A ground-state bootstrap for a spin-½ chain with XX, XZ, ZX and YY terms

Each site n ∈ ℤ has a spin ½, with Pauli matrices Xₙ, Yₙ, Zₙ, and

H = Σₙ [XₙXₙ₊₁ + 0.75 (XₙZₙ₊₁ + ZₙXₙ₊₁) + YₙYₙ₊₁].

Without a trial state, bound ⟨ZₙZₙ₊₁⟩ and the energy per site, e, in every translation-invariant ground state.

Bounds are rounded outwards (lower ones down, upper ones up). Widths and percentages come from the printed bounds.

A ground state is stationary and no local operator A can lower its energy, so ⟨[H, A]⟩ = 0 and ⟨A†[H, A]⟩ ≥ 0. Here

[H, Xₙ] = 2i(0.75Xₙ₋₁Yₙ − Yₙ₋₁Zₙ + 0.75YₙXₙ₊₁ − ZₙYₙ₊₁),
[H, Yₙ] = 2i(−0.75Xₙ₋₁Xₙ + Xₙ₋₁Zₙ + 0.75Zₙ₋₁Zₙ − 0.75XₙXₙ₊₁ + ZₙXₙ₊₁ + 0.75ZₙZₙ₊₁),
[H, Zₙ] = 2i(−Xₙ₋₁Yₙ + Yₙ₋₁Xₙ − 0.75Zₙ₋₁Yₙ + XₙYₙ₊₁ − YₙXₙ₊₁ − 0.75YₙZₙ₊₁).

A semidefinite program over locally translation-invariant density matrices on three spins gives only ⟨ZₙZₙ₊₁⟩ ≥ −1. Each line adds one equation, or the real part of one inequality, rescaled and with its strings translated to the origin. It was picked for its gain and brevity, from up to 12 violated ones tried at that step. Its value at the previous optimum and the program's new bound follow. Any last steps that gained almost nothing are left out.
- A = Y₁: ⟨3X₁X₂ − 2X₁Z₂ − 2Z₁X₂ − 3Z₁Z₂⟩ = 0 (was 3.00), and now ⟨ZₙZₙ₊₁⟩ ≥ −0.809.
- A = Y₁ + Y₂ + iX₁X₂: ⟨4X₁X₂ + 6X₁Z₂ + 5Y₁Y₂ + 6Z₁X₂ − 2Z₁Z₂ + 3X₁X₃⟩ ≤ −3 (was 2.80), and now ⟨ZₙZₙ₊₁⟩ ≥ −0.703.

Starting afresh from ⟨ZₙZₙ₊₁⟩ ≤ 1:
- A = Z₁ + 2Z₂ + 2iZ₁Y₂: ⟨56X₁X₂ + 51X₁Z₂ + 56Y₁Y₂ + 59Z₁X₂ + 12Z₁Z₂ + 32Z₁X₃ + 24Z₁Z₃⟩ ≤ −24 (was 36.00), and now ⟨ZₙZₙ₊₁⟩ ≤ 0.737.
- A = 2Y₁ − Y₂ − 2iZ₁X₂: ⟨36X₁X₂ + 9X₁Z₂ + 8Y₁Y₂ + 21Z₁X₂ + 8Z₁Z₂ + 16X₁X₃ + 18Z₁X₃⟩ ≤ −16 (was −8.02), and now ⟨ZₙZₙ₊₁⟩ ≤ 0.661.
- A = 2X₁ − 2X₂ + iZ₁Y₂: ⟨8X₁X₂ − 39X₁Z₂ − 72Y₁Y₂ − 33Z₁X₂ − 32Z₁Z₂ − 16Y₁Y₃ − 12Z₁X₃⟩ ≥ 16 (was −27.61), and now ⟨ZₙZₙ₊₁⟩ ≤ 0.501.
- A = 2X₁ − iY₁Z₂ + 2iZ₁Y₂: ⟨24X₁X₂ + 57X₁Z₂ + 72Y₁Y₂ + 51Z₁X₂ + 16Z₁Z₂ − 32X₁X₃ + 32Y₁Y₃ − 12Z₁X₃⟩ ≤ −32 (was 18.18), and now ⟨ZₙZₙ₊₁⟩ ≤ 0.354.

Starting afresh from e ≤ 1.926:
- A = X₂ − Z₂ − 2iX₁Y₂: ⟨23X₁X₂ + 23X₁Z₂ + 24Y₁Y₂ + 19Z₁X₂ − 5Z₁Z₂ + 14X₁X₃ + 6X₁Z₃⟩ ≤ −14 (was 57.89), and now e ≤ 0.086.
- A = X₂ + iY₁Z₂ − iZ₁Y₂: ⟨8X₁X₂ + 15X₁Z₂ + 24Y₁Y₂ + 21Z₁X₂ + 8Z₁Z₂ − 16X₁X₃ − 6X₁Z₃ + 8Y₁Y₃⟩ ≤ −8 (was 28.18), and now e ≤ −0.313.
- A = Y₂ − 2iX₁Z₂ + iZ₁X₂: ⟨24X₁X₂ + 15X₁Z₂ + 16Y₁Y₂ + 6Z₁X₂ + 8Z₁Z₂ + 8X₁X₃ + 6X₁Z₃ − 16Y₁Y₃ + 3Z₁X₃⟩ ≤ −8 (was 1.76), and now e ≤ −0.351.

The state may be averaged over complex conjugation and over the Pauli strings that commute with H, which settles many equations. With the remaining ones that fit the window (for single strings A within it), and the inequalities of all A on k adjacent spins, the bounds are as follows. Widths are those of e, relative to the estimate |e| ≈ 1.47446 from the trial state below.

spins | k | equations | ⟨ZₙZₙ₊₁⟩ | e | width / |e| | time
3 | 2 | 1 | −0.588 to 0.083 | −1.549 to −0.666 | 60% | 0.08 s
4 | 3 | 14 | −0.492 to −0.247 | −1.549 to −0.962 | 40% | 0.3 s
5 | 3 | 40 | −0.432 to −0.307 | −1.494 to −1.052 | 30% | 0.6 s
6 | 3 | 200 | −0.424 to −0.319 | −1.494 to −1.103 | 27% | 9 s

A matrix-product state of bond dimension 16 has ⟨ZₙZₙ₊₁⟩ = −0.3813 and proves e ≤ −1.47446. On six spins:

conditions | ⟨ZₙZₙ₊₁⟩
equations only | −0.488 to 0.730
equations, k = 1 | −0.458 to 0.730
equations, k = 2 | −0.425 to 0.014
equations, k = 3 | −0.424 to −0.319
e ≤ −1.47446 only | −0.519 to −0.314
equations, k = 3, e ≤ −1.47446 | −0.423 to −0.378

The interval from commutators, of width 0.105, is 2.0 times narrower than the one from the trial energy, of width 0.205. On six spins positivity alone gives e ≥ −1.494, and commutators add nothing to these digits. Without a trial state, the best bounds are −0.424 ≤ ⟨ZₙZₙ₊₁⟩ ≤ −0.319 and −1.494 ≤ e ≤ −1.103. They come from the first table's row for six spins. The programs' certificates are not printed.